A local average in the Ising model with couplings of both signs in a field on the square-centred square–octagon lattice with two types of bond

The infinite square-centred square–octagon lattice has sites A to E in each cell (x,y). With a bare letter meaning cell 0, the bonds of type 1 are the translates of A–B, A–C, A–D, B–C, B–E, C–D, C–E and D–E; those of type 2 are the translates of A–E(0,−1) and B–D(−1,0). Each site has a spin + or −, and δᵢⱼ is 1 for equal spins and 0 otherwise, while uᵢ is 1 for + and 0 for −. The Boltzmann weight has a factor (3/4)^δᵢⱼ for each bond of type 1, 3^δᵢⱼ for each bond of type 2 and 5^uᵢ for each site. Up to a shift of the energy's zero, that is H = −ΣJσᵢσⱼ − hΣσᵢ with βJ₁ = −0.144, βJ₂ = 0.549 and βh = 0.805. Bound ⟨uᵢ⟩ on site B, averaged over the lattice's symmetries, in any periodic Gibbs state.

Bounds are rounded outwards (lower ones down, upper ones up), and the gaps between them come from the printed numbers.

Averaging over lattice symmetries keeps a state Gibbs. In a Gibbs state any finite set of free sites has Boltzmann probabilities given its boundary (the Dobrushin–Lanford–Ruelle equations), but the boundary's distribution is unknown. So any quantity's average lies between its least and greatest conditional mean, and terms that average to zero by symmetry may be added to it first. The tables give these conditional means, with one boundary state for each distinct row of means, and in each ⟨X⟩ is the wanted average.

Let site 0 = A be free, with the boundary 1 = B, 2 = C, 3 = D, 4 = E(0,−1). Take X = u₀, Y = u₄ and V = (u₁ + u₃)/2. By symmetry ⟨X⟩ = ⟨Y⟩ and ⟨V⟩ = ⟨Y⟩.
boundary | odds +:− | X | Y | V | X + (4/7)(X − Y) + (4/29)(V − Y) | X + (2/15)(X − Y) + (1/13)(V − Y)
++++ | 405:64 | 405/469 | 1 | 1 | 2579/3283 | 0.845
+++− | 45:64 | 45/109 | 0 | 1 | 0.787 | 0.545
++−+ | 45:4 | 45/49 | 1 | 1/2 | 0.803 | 0.869
++−− | 5:4 | 5/9 | 0 | 1/2 | 0.942 | 0.668
+−++ | 45:4 | 45/49 | 1 | 1 | 0.872 | 0.907
+−+− | 5:4 | 5/9 | 0 | 1 | 1.011 | 0.707
+−−+ | 20:1 | 20/21 | 1 | 1/2 | 0.856 | 7433/8190
+−−− | 20:9 | 20/29 | 0 | 1/2 | 1.153 | 0.820
−+−+ | 20:1 | 20/21 | 1 | 0 | 0.787 | 0.869
−+−− | 20:9 | 20/29 | 0 | 0 | 1.084 | 0.782
−−−+ | 320:9 | 320/329 | 1 | 0 | 0.819 | 0.892
−−−− | 320:81 | 320/401 | 0 | 0 | 1.254 | 0.904
X + (4/7)(X − Y) + (4/29)(V − Y) is least at ++++, so ⟨X⟩ ≥ 2579/3283. X + (2/15)(X − Y) + (1/13)(V − Y) is greatest at +−−+, so ⟨X⟩ ≤ 7433/8190.

Let sites 0 = A and 1 = C be free, with the boundary 2 = B, 3 = D, 4 = E(0,−1), 5 = E. Take X = u₀, Y = u₄, V = δ₀₁ and W = (δ₁₂ + δ₁₃)/2. By symmetry ⟨X⟩ = ⟨Y⟩ and ⟨V⟩ = ⟨W⟩.
boundary | odds ++:+−:−+:−− | X | Y | V | W | X + (9/13)(X − Y) − (2/13)(V − W) | X + (5/11)(X − Y) − (3/8)(V − W)
++++ | 18225:11520:2880:1024 | 0.884 | 1 | 0.572 | 0.627 | 0.812 | 0.852
+++− | 2025:720:320:64 | 0.8773 | 1 | 0.6676 | 335/447 | 0.8049 | 0.8522
++−+ | 2025:1280:2880:1024 | 0.458 | 0 | 0.423 | 545/801 | 0.815 | 0.763
++−− | 225:80:320:64 | 305/689 | 0 | 289/689 | 545/689 | 0.806 | 0.783
+−++ | 225:80:20:4 | 305/329 | 1 | 229/329 | 1/2 | 0.846 | 0.820
+−+− | 900:180:80:9 | 0.92387 | 1 | 0.77759 | 1/2 | 0.828 | 0.785
+−−+ | 225:80:180:36 | 305/521 | 0 | 261/521 | 1/2 | 0.991 | 0.851
+−−− | 100:20:80:9 | 120/209 | 0 | 109/209 | 1/2 | 0.968 | 0.827
−−++ | 1600:320:80:9 | 0.9557 | 1 | 0.8009 | 47/287 | 0.827 | 0.697
−−+− | 25600:2880:1280:81 | 0.9544 | 1 | 0.8606 | 0.0992 | 0.806 | 0.648
−−−+ | 1600:320:720:81 | 640/907 | 0 | 0.618 | 0.147 | 1.122 | 0.850
−−−− | 25600:2880:11520:729 | 0.6993 | 0 | 0.6464 | 0.0886 | 1.098 | 0.808
X + (9/13)(X − Y) − (2/13)(V − W) is least at +++−, so ⟨X⟩ ≥ 0.8049. X + (5/11)(X − Y) − (3/8)(V − W) is greatest at +++−, so ⟨X⟩ ≤ 0.8522.

Let sites 0 = A, 1 = B and 2 = C be free, with the boundary 3 = D, 4 = E(0,−1), 5 = E, 6 = D(−1,0). Take X = (u₀ + u₁)/2, Y = (u₄ + u₆)/2, V = (δ₀₂ + δ₁₂)/2 and W = (δ₂₃ + δ₂₅)/2. By symmetry ⟨X⟩ = ⟨Y⟩ and ⟨V⟩ = ⟨W⟩.
boundary | X | Y | V | W | X + (2/3)(X − Y) − (1/11)(V − W) | X + (6/13)(X − Y) − (1/7)(V − W)
++++ | 0.88877 | 1 | 0.58584 | 0.64028 | 0.820 | 0.84521
+++− | 0.6885 | 1/2 | 0.5340 | 0.6894 | 0.828 | 0.798
++−+ | 0.9055 | 1 | 0.6919 | 1/2 | 0.825 | 0.834
++−− | 0.747 | 1/2 | 0.612 | 1/2 | 0.901 | 0.845
+−+− | 0.5195 | 0 | 0.4604 | 0.7270 | 0.890 | 0.797
+−−+ | 0.6965 | 1/2 | 359/609 | 1/2 | 0.81936 | 0.774
+−−− | 0.568 | 0 | 0.508 | 1/2 | 0.946 | 0.829
−+−+ | 0.926122 | 1 | 0.783720 | 0.157063 | 0.820 | 0.803
−+−− | 0.7594 | 1/2 | 0.6709 | 0.1356 | 0.884 | 0.803
−−−− | 0.6215 | 0 | 0.5688 | 0.1198 | 0.995 | 0.844
X + (2/3)(X − Y) − (1/11)(V − W) is least at +−−+, so ⟨X⟩ ≥ 0.8193. X + (6/13)(X − Y) − (1/7)(V − W) is greatest at ++++, so ⟨X⟩ ≤ 0.8453.

Using every such identity gives a linear program for the boundary states' probabilities. Each row below adds one set of free sites, which replaces any that it contains. Gaps are relative to |⟨uᵢ⟩ − 1/2|, the distance from random states, which is 0.328 at the last row's midpoint.
region added | unknowns | ⟨uᵢ⟩ ≥ | ⟨uᵢ⟩ ≤ | gap | time
each single site | 18 | 0.817 | 0.847 | 9.1% | 0.01 s
A, C | 12 | 0.820 | 0.846 | 7.9% | <0.01 s
A, B | 32 | 0.822 | 0.840 | 5.5% | 0.01 s
E(0,−1), A | 56 | 0.8221 | 0.8306 | 2.6% | 0.02 s
A, C, E | 53 | 0.8246 | 0.8304 | 1.8% | 0.02 s
A, B, C | 43 | 0.8246 | 0.8304 | 1.8% | 0.02 s
A, B, C, D | 36 | 0.8247 | 0.8303 | 1.7% | 0.01 s
A, B, C, D, E | 30 | 0.8247 | 0.8303 | 1.7% | 0.01 s
A, B, C, D, E, A(0,1) | 40 | 0.8273 | 0.8288 | 0.46% | 0.03 s
A, B, C, D, E, A(0,1), C(0,1) | 40 | 0.8273 | 0.8287 | 0.43% | 0.04 s

In row 10, the range is [0.8006, 0.9014] from one region and its own symmetries alone, [0.8273, 0.8289] with identities between single sites and [0.8273, 0.8287] with those between pairs. The largest shifts, in total variation, that each neighbour alone can cause in a site's distribution sum to as much as 3×140/981 + 0.451 ≈ 0.879, so Dobrushin's criterion proves the Gibbs state unique. With the weight (3/4)^(δᵢⱼ) changed to w^(δᵢⱼ), row 10 gives [0.6689, 0.6965] at w = 2/5, [0.7654, 0.7716] at w = 3/5, [0.8585, 0.8589] at w = 5/6 and [0.8836, 0.8838] at w = 10/11.